Quantum bond vibrations in an acyclic C₁₀H₁₂ skeleton

In a Su–Schrieffer–Heeger model without Coulomb terms, 10 π electrons in all, each of spin ½, move on 10 carbon atoms, bonded along 1–2–3–4–5–6–7, 3–10, 4–8–9. The one-electron matrix h has −t on each of the 9 bonds, and each t is the coordinate of its own untruncated oscillator, with the potential (t − 1)²/κ and the quantum ω. In units of an unstrained bond's hopping, κ = 0.4 and ω = 0.05. Enclose the ground energy E, counted from the free oscillators' zero-point energy.

Bounds are rounded outwards (lower ones down, upper ones up), and both terms of a bond's energy are rounded so as to lower it. The tables' gaps come from the printed numbers.

At t = 1, det(x + h) = x¹⁰ − 9x⁸ + 26x⁶ − 29x⁴ + 11x² − 1. The occupied Hückel levels are −2.151, −1.505, −1.221, −0.699, −0.362, which before rounding give −11.875. A Lewis structure that doubles 1–2, 3–10, 4–5, 6–7, 8–9, at t = 1.4, gives E ≤ −5·2.4 = −12.

At any geometry the electrons' energy is at least −tr|X|, with X = h − μ, and tr|X| ≤ tr(A + XA⁻¹X)/2 for every matrix A > 0. That is quadratic in the t's, so H lies above a set of softened harmonic oscillators. For μ = 0 and a diagonal A, each atom adds −A/2. A bond gains −ct², with c the mean of 1/A on its two atoms, and its ground energy is −c/(1 − κc) + (ω/2)(√(1 − κc) − 1).
A = 1.7, as in McClelland's bound, gives E ≥ −10·0.85 − 9(0.7693 + 0.0032) = −15.4525. Better, take A = 1.3 on the four atoms with one bond, 1.8 on the four atoms with two bonds and 2.2 on the two atoms with three bonds:
three bonds of type 1–2: c = 155/234, 1 − κc = 86/117, energy −0.9012 − 0.0036
one bond of type 1–3: c = 175/286, 1 − κc = 108/143, energy −0.8102 − 0.0033
one bond of type 2–2: c = 5/9, 1 − κc = 7/9, energy −0.7143 − 0.003
three bonds of type 2–3: c = 50/99, 1 − κc = 79/99, energy −0.633 − 0.0027
one bond of type 3–3: c = 5/11, 1 − κc = 9/11, energy −0.5556 − 0.0024
So E ≥ −(4·1.3 + 4·1.8 + 2·2.2)/2 − 3·0.9048 − 1·0.8135 − 1·0.7173 − 3·0.6357 − 1·0.558 = −15.1103.

From above, relaxing the bonds to t = 1 + κp, with p the bond order, moves the levels to −2.63, −1.92, −1.59, −1.00, −0.55, at an elastic cost of 1.772. From the unrounded levels, that determinant gives E ≤ −13.6213, and mixing in states with one phonon and one electron–hole pair gives E ≤ −13.6289 (10 ms). The unrounded levels' HOMO–LUMO gap goes from 0.724 to 1.108. The tables give upper minus lower bound relative to the upper bound's gain over Hückel, here 1.7539. The choice A = |X|, with μ at the Fermi level, makes the inequality exact at one geometry. At the relaxed one its diagonal is 1.28, 1.69, 1.98, 1.88, 1.54, 1.74, 1.21, 1.70, 1.25, 1.14. The first two rows are worked above, and each later bound is a separate certificate with a full matrix A.
A | E ≥ | gap
a number | −15.4525 | 104%
by number of bonds | −15.1103 | 84%
|X| with every t ≈ 1.26 | −13.7674 | 7.9%
|X| at the relaxed geometry | −13.6619 | 1.9%
optimized (5 ms) | −13.6617 | 1.9%

At the relaxed geometry the comparison potential touches the true one and is convex, so for classical nuclei that geometry is the global minimum (to 10⁻⁶ in energy). The optimized A leaves frequencies of 0.73, 0.76, 0.77, 0.80, 0.81, 0.86, 0.88, 0.89, 0.90 times ω. Against the determinant it loses 0.0404, 0.39% of that in the potential's minimum and 99.61% in zero-point energy, while the phonon admixture gains 0.0076. Uncertified:
bonds | Hückel p | relaxed t | mean t in the lower bound
1–2 | 0.91 | 1.37 | 1.37
2–3 | 0.41 | 1.14 | 1.15
3–4 | 0.40 | 1.15 | 1.15
3–10 | 0.81 | 1.34 | 1.34
4–5 | 0.72 | 1.31 | 1.31
4–8 | 0.44 | 1.16 | 1.16
5–6 | 0.51 | 1.18 | 1.18
6–7 | 0.86 | 1.36 | 1.35
8–9 | 0.89 | 1.37 | 1.36

one change | range of relaxed t | E ≥, relaxed A | E ≥, optimized A | E ≤ | gap
ω = 0.03 | as above | −13.646 | −13.646 | −13.625 | 1.2%
ω = 0.3 | as above | −13.865 | −13.859 | −13.662 | 11%
ω = 0.5 | as above | −14.026 | −14.012 | −13.686 | 18%
ω = 1 | as above | −14.431 | −14.378 | −13.732 | 35%
κ = 0.1 | 1.04 to 1.09 | −12.3183 | −12.3183 | −12.3087 | 2.2%
κ = 0.2 | 1.08 to 1.18 | −12.764 | −12.764 | −12.745 | 2.2%
κ = 0.3 | 1.11 to 1.28 | −13.212 | −13.212 | −13.185 | 2.1%
κ = 1.2 | 1.35 to 2.15 | −17.337 | −17.337 | −17.265 | 1.3%
κ = 1.5 | 1.40 to 2.44 | −18.744 | −18.744 | −18.664 | 1.2%